Nucleation of superconductivity in a film in a uniform magnetic field

The linearized Ginzburg–Landau operator H = −∂²/∂x² + (−i∂/∂y − A(x))² + V(x) acts in the continuum strip, with ∂ψ/∂x = ½ψ at x = 0 and ψ = 0 at x = 2. The field B = A′ is 0.5 for 0 < x < 1 and 0.5 for 1 < x < 2, and A(0) = 0. V is −0.5 for 0 < x < 1, and otherwise 0. Enclose E, the bottom of the spectrum.

Bounds are rounded outwards (lower ones down, upper ones up), and the least values of G and the parabolas' minima are rounded down. Gaps come from the printed numbers.

Here A = ½x and ½x in turn. For ψ = e^(iky)f(x), the potential for f is (A − k)² + V, with lowest level E(k).

From above, take f = 2 + x − x² on 0 < x < 2.
x | ∫f² | ∫f′² | ∫Af² | ∫A²f²
0 to 1 | 47/10 | 1/3 | 47/40 | 27/70
1 to 2 | 17/10 | 13/3 | 131/120 | 151/210
The best k is ⟨A⟩ ≈ 0.35417, with energy 0.7292 + 0.1726 − 0.1254 − 0.0547 (the last from V and the boundary), so E ≤ 0.722.

At k = 0.3, for any continuous F, expanding ∫(f′ + Ff)² ≥ 0 bounds E(k) by the least of G = F′ − F² + (A − 0.3)² + V.
x | F | G | least
0 to 0.25 | −0.5 + 0.96x | 0.3 + 0.66x − 0.6716x² | 0.300
0.25 to 0.5 | −0.47 + 0.84x | 0.2091 + 0.4896x − 0.4556x² | 0.303
0.5 to 0.75 | −0.45 + 0.8x | 0.1875 + 0.42x − 0.39x² | 0.283
0.75 to 1 | −0.51 + 0.88x | 0.2099 + 0.5976x − 0.5244x² | 0.283
1 to 1.25 | −0.03 + 0.4x | 0.4891 − 0.276x + 0.09x² | 0.284
1.25 to 1.5 | −0.08 + 0.44x | 0.5236 − 0.2296x + 0.0564x² | 0.306
1.5 to 1.75 | −0.08 + 0.44x | 0.5236 − 0.2296x + 0.0564x² | 0.294
1.75 to 2 | −0.08 + 0.44x | 0.5236 − 0.2296x + 0.0564x² | 0.290
The boundary term has the right sign, as F(0) = −0.5 ≥ −0.5, so E(0.3) ≥ 0.283, against an uncertified estimate of 0.682.

A ranges from 0 to 1, and beyond those k the potential only rises. In between, E(k) − k² is a minimum of functions linear in k, so it's concave and lies above its chords. Fine step potentials bound E(k) at each node:
k | E(k) ≥ | parabola below E back to the last node (rounded) | its minimum
0 | 0.781 | – | –
0.3 | 0.681 | k² − 0.6333k + 0.7810 | 0.681 at 0.3
1 | 1.127 | k² − 0.6629k + 0.7899 | 0.680 at 0.33
The weakest stretch, 0.3 to 1, gives E ≥ 0.680.

Finite elements at k = 0.321 give E ≤ 0.681314. Adding nodes where the bound is weakest, with each E(k) bounded to five places:
nodes | weakest k | lower | gap/max abs(B) | seconds
2 | 0.33 | 0.6743 | 0.014 | 0.04
4 | 0.32 | 0.681240 | 1.5e-4 | 0.07
5 | 0.32 | 0.681294 | 4.0e-5 | 0.09
With 5 nodes, the parabolas stay above the unrounded upper bound outside [0.3, 0.4], so any minimizing k lies there.

At k = 0.321, ⟨x⟩ ≈ 0.64, ⟨(A − k)²⟩ ≈ 0.0417 and E″ ≈ 1.9, and the regions hold 0.7952 and 0.2048 of the state (uncertified).